Ground-state phase diagram of the Ising model on the two-sublattice honeycomb lattice

The infinite two-sublattice honeycomb lattice consists of the integer points (x, y) with x − y ≡ 1 (type A) or 2 (type B) mod 3, with metric R² = x² + xy + y². Each site has a spin σ = ±1, and H = Σ J σᵢσⱼ + Σ Y σᵢσⱼσₖσₗ, counting each pair once, with couplings labelled by symmetry class. Y acts on every image of the centred triangle (1,0), (−1,1), (0,1), (0,2) (1/2 per site).

class | R² | example | pairs per site
1 | 1 | (1,0) to (0,1), A–B | 3/2
2 | 3 | (1,0) to (0,2), A–A | 3/2
2′ | 3 | (2,0) to (0,1), B–B | 3/2

Bound the ground-state energy per site, E₀, for all real J₁, J₂, J₂′ and Y.

With spatial averages C = ⟨σᵢσⱼ⟩ and U = ⟨σᵢσⱼσₖσₗ⟩, the energy per site is E = (3/2)J₁C₁ + (3/2)J₂C₂ + (3/2)J₂′C₂′ + (1/2)YU. An inequality that holds in every state of a small cluster can be averaged over all the cluster's symmetry images. That makes it a linear constraint on these moments in any configuration, periodic or not. Below, a, b, c, … are the values on a cluster's sites, in order, and brackets give the classes of their pairs.

On the triangle a (1,0), b (2,0), c (0,1) [ab, ac in class 1; bc in 2′], ⟨(b+c−a)²⟩ = 3 − 4C₁ + 2C₂′ ≥ 1, as the sum is odd, so L₁ = 1 − 2C₁ + C₂′ ≥ 0.
On the equilateral triangle a (1,−1), b (2,0), c (0,1) [all pairs in class 2′], (a+b+c)² ≥ 1 gives L₂ = 1 + 3C₂′ ≥ 0.
On the sites of L₁, (a+b+c)² ≥ 1 gives L₃ = 1 + 2C₁ + C₂′ ≥ 0.
On the centred triangle a (1,0), b (−1,1), c (0,1), d (0,2), add these lines, whose means follow the arrows:
  −(ac + bc + cd) → −3C₁
  −(ab + ad + bd) → −3C₂
  3abcd → 3U
Over 2⁴ states the least sum is −3, so L₄ = 1 − C₁ − C₂ + U ≥ 0.
On the sites of L₄, add:
  ac + bc + cd → 3C₁
  −(ab + ad + bd) → −3C₂
  −3abcd → −3U
Over 2⁴ states the least sum is −3, so L₅ = 1 + C₁ − C₂ − U ≥ 0.
On the centred triangle a (1,0), b (−1,1), c (0,1), d (0,2) [ac, bc, cd in 1; ab, ad, bd in 2; abcd in U], ⟨(1−a)(1−b)(1+c)(1−d) + (1+a)(1+b)(1−c)(1+d)⟩ = 2 − 6C₁ + 6C₂ − 2U, so L₆ = 1 − 3C₁ + 3C₂ − U ≥ 0.
On the sites of L₆, ⟨(1−a)(1−b)(1−c)(1−d) + (1+a)(1+b)(1+c)(1+d)⟩ = 2 + 6C₁ + 6C₂ + 2U, so L₇ = 1 + 3C₁ + 3C₂ + U ≥ 0.

These, with the obvious 1 − C₂′ ≥ 0, enclose a polytope with 10 vertices. As E is linear, its least value at a vertex bounds E₀ from below.

vertex | k with Lₖ = 0 | C₁ | C₂ | C₂′ | U | E
I | 1, 4, 5, 6 | 1 | 1 | 1 | 1 | (3J₁ + 3J₂ + 3J₂′ + Y)/2
II | 3, 4, 5, 7 | −1 | 1 | 1 | −1 | (3J₂ + 3J₂′ − 3J₁ − Y)/2
III | 1, 2, 4, 6, 7 | 1/3 | −1/3 | −1/3 | −1 | (J₁ − J₂ − J₂′ − Y)/2
IV | 2, 3, 5, 6, 7 | −1/3 | −1/3 | −1/3 | 1 | (Y − J₁ − J₂ − J₂′)/2
V | 1, 2, 4, 5 | 1/3 | 1 | −1/3 | 1/3 | (3J₁ + 9J₂ − 3J₂′ + Y)/6
VI | 4, 6, 7 | 1/3 | −1/3 | 1 | −1 | (J₁ − J₂ + 3J₂′ − Y)/2
VII | 2, 3, 4, 5 | −1/3 | 1 | −1/3 | −1/3 | (9J₂ − 3J₁ − 3J₂′ − Y)/6
VIII | 5, 6, 7 | −1/3 | −1/3 | 1 | 1 | (3J₂′ + Y − J₁ − J₂)/2
IX | 1, 2, 5, 6 | 1/3 | 1/3 | −1/3 | 1 | (J₁ + J₂ − J₂′ + Y)/2
X | 2, 3, 4, 7 | −1/3 | 1/3 | −1/3 | −1 | (J₂ − J₁ − J₂′ − Y)/2

Periodic structures realize these:
I: σ = +1 everywhere.
II: σ = +1 on type A and σ = −1 on type B.
III: σ = −1 only where x − y ≡ 1, 2 mod 6 (4-site cell).
IV: σ = −1 only where x + y ≡ 0 mod 2 (4-site cell).
V: σ = +1 only at (0,1), with periods (3,0), (0,3) (6-site √3×√3 cell).
VI: σ = −1 only at (1,0), with periods (3,0), (0,3) (6-site √3×√3 cell).
VII: σ = −1 only at (2,0), (0,1), with periods (3,0), (0,3) (6-site √3×√3 cell).
VIII: σ = +1 only at (1,0), (0,2), with periods (3,0), (0,3) (6-site √3×√3 cell).
IX: σ = −1 only where 7x − y ≡ 1, 2, 4, 5, 8, 10, 11, 19 mod 24 (16-site cell).
X: σ = −1 only where 7x − y ≡ 1, 2, 5, 7, 10, 16, 20, 23 mod 24 (16-site cell).

As all 10 are realized, the bound is always exact. A realized vertex is a ground state wherever no adjacent vertex (in brackets) is lower, for example:
VIII: J₁ + J₂ ≥ 0 (I), 2J₂ ≥ J₁ + Y (II), J₂′ ≤ 0 (IV), J₁ ≥ Y (VI).
IX: J₁ + J₂ + 2J₂′ ≥ 0 (I), J₂ + Y ≤ 0 (III), J₁ + J₂ ≤ 0 (IV), 3J₂ ≥ Y (V).
X: J₂ + 2J₂′ ≥ J₁ (II), J₁ ≥ J₂ (III), Y ≥ J₂ (IV), 3J₂ + Y ≥ 0 (VII).

The last table starts from the box in which each moment has its own range, and admits the Lₖ by cluster size. It counts the region's vertices and those that a structure realizes. The searches whose results were kept took 0.6 s.

inequalities | vertices | realized | relative volume
none | 16 | 2 | 11.0
up to 3 sites | 16 | 2 | 4.91
up to 4 sites | 10 | 10 | 1.00